The head of the 2 ← 0 band of ⁸⁹Y¹⁹F

For the ¹Σ⁺ state of ⁸⁹Y¹⁹F, let ρ = r/(1.944 Å) > 0 be the scaled bond length and z = 1 − 1/ρ. At rotational quantum number J, in cm⁻¹,

H_J = 0.285(−d²/dρ² + J(J + 1)/ρ²) + V, V = 345900z² − 372000z³ − 392000z⁴ − 6000z⁵ + 13000000z⁶.

The constant B = 0.285 belongs to the reduced mass 15.653 u. V was fitted to CCSD(T)/def2-TZVPP energies from 1.73 to 2.26 Å (rms error 2 cm⁻¹ about its unrounded minimum) and made to keep a single well outside that range; the rounded numbers define H_J.

Its eigenvalues are E(v, J), v = 0, 1, …. The R branch has lines R(J) = E(2, J + 1) − E(0, J). Find a J at which they stop rising and turn back, and prove it. All claims are about this model, not about experiment.

Bounds, including derived ones, are rounded outwards (lower ones down, upper ones up). Widths come from the rounded bounds, not all of which are printed.

An uncertified grid solution has rotational constants B₀ = 0.284193 and B₂ = 0.280950. With m = J + 1 the lines are then near 1239.03 + 0.565143m − 0.003243m², highest at J ≈ 86.1. The centrifugal term −4Dm³, with D = 0.285²/345900 = 2.35×10⁻⁷, moves this to 83.1, and the grid's own lines peak at J = 82. A proof needs opposite signs for

R(82) − R(81) = E(2, 83) − E(2, 82) − E(0, 82) + E(0, 81),
R(83) − R(82) = E(2, 84) − E(2, 83) − E(0, 83) + E(0, 82).

Upper bounds alone decide neither. Sharp lower bounds up to v = 2 need a rough one on v = 3. Sturm's theorem gives V ≥ 275000z² on z < 1. This Kratzer potential has the exact levels 275000·(1 − g/n²), with g = 275000/0.285 = 964912.281 and n = v + ½ + √(g + (J + ½)²). Hence E(3, 81) ≥ 3809.4 (n = 989.174658), E(3, 82) ≥ 3855 (n = 989.257846), E(3, 83) ≥ 3901.1 (n = 989.342041) and E(3, 84) ≥ 3947.8 (n = 989.427244).

At J = 83, the 3 functions ρ^(1085.7 + k) exp(−1074ρ), k = 0, 1, 2, have Ritz values θ = 2283.221, 2894.316, 3499.954, rounded up. The residuals (H − θᵢ)φᵢ of the Ritz vectors have the Gram matrix

G ≈ [83.043, −25.050, 7.0248; −25.050, 328.94, −88.180; 7.0248, −88.180, 795.50].

The distances to 3901.1 are d = 1617.9, 1006.8, 401.15. Lehmann's lower bounds are the eigenvalues of the matrix form of Temple's formula,

θᵢδᵢⱼ − Gᵢⱼ/√(dᵢdⱼ) ≈ [2283.170, 0.020, −0.009; 0.020, 2893.989, 0.139; −0.009, 0.139, 3497.970],

namely E(0, 83) ≥ 2283.169, E(1, 83) ≥ 2893.988 and E(2, 83) ≥ 3497.970.

The table's first two rows take their upper bounds from ρ^1085.7 to ρ^1087.7, times exp(−1074ρ), and each later row adds one power at either end. Widths of enclosures are relative to 2B = 0.57, the spacing of lines near the band's origin. Bounds that are not printed are kept to 7 decimals. Lehmann's times leave out optimizing the Kratzer potential and the exponents.

lower bounds | width of E(0, 83) | width of E(2, 83) | R(82) − R(81) | R(83) − R(82) | time
Kratzer | 5900% | 25900% | [−182, 182] | [−182, 182] | 300 ms
Lehmann, 3 functions | 9.1% | 348% | [−2.1, 2.1] | [−2.1, 2.1] | 20 ms
Lehmann, 5 functions | 0.0037% | 340% | [−2.0, 2.0] | [−2.0, 2.0] | 20 ms
Lehmann, 7 functions | 7.0×10⁻⁵% | 0.33% | [0.0051, 0.0090] | [−0.0020, 0.0018] | 30 ms
Lehmann, 9 functions | 1.8×10⁻⁵% | 0.010% | [0.00694, 0.00706] | [−0.00016, −0.00003] | 30 ms
Lehmann, 11 functions | 1.8×10⁻⁵% | 0.00011% | [0.0070059, 0.0070073] | [−0.0000922, −0.0000907] | 40 ms
Lehmann, 13 functions | 1.8×10⁻⁵% | 1.8×10⁻⁵% | [0.0070064, 0.0070068] | [−0.0000917, −0.0000913] | 50 ms

Both signs are first decided with 9 functions. The last row gives

J | E(0, J) | E(2, J + 1) | R(J)
81 | [2190.4509655, 2190.4509656] | [3453.4230159, 3453.4230160] | [1262.9720503, 1262.9720505]
82 | [2236.5390986, 2236.5390987] | [3499.5181556, 3499.5181557] | [1262.9790569, 1262.9790571]
83 | [2283.1763660, 2283.1763661] | [3546.1553315, 3546.1553316] | [1262.9789654, 1262.9789656]

So the R branch of ⁸⁹Y¹⁹F turns back at J = 82, about 23.9 cm⁻¹ above the band's origin. The rigid estimate 86.1 is 4 lines too late, and the corrected one, 83.1, is 1 line too late.

Gaps and ratios use the printed bounds unless stated. Intermediate decimals and uncertified values are each rounded from full precision, but the formula for the lines and both estimates of J use the printed constants.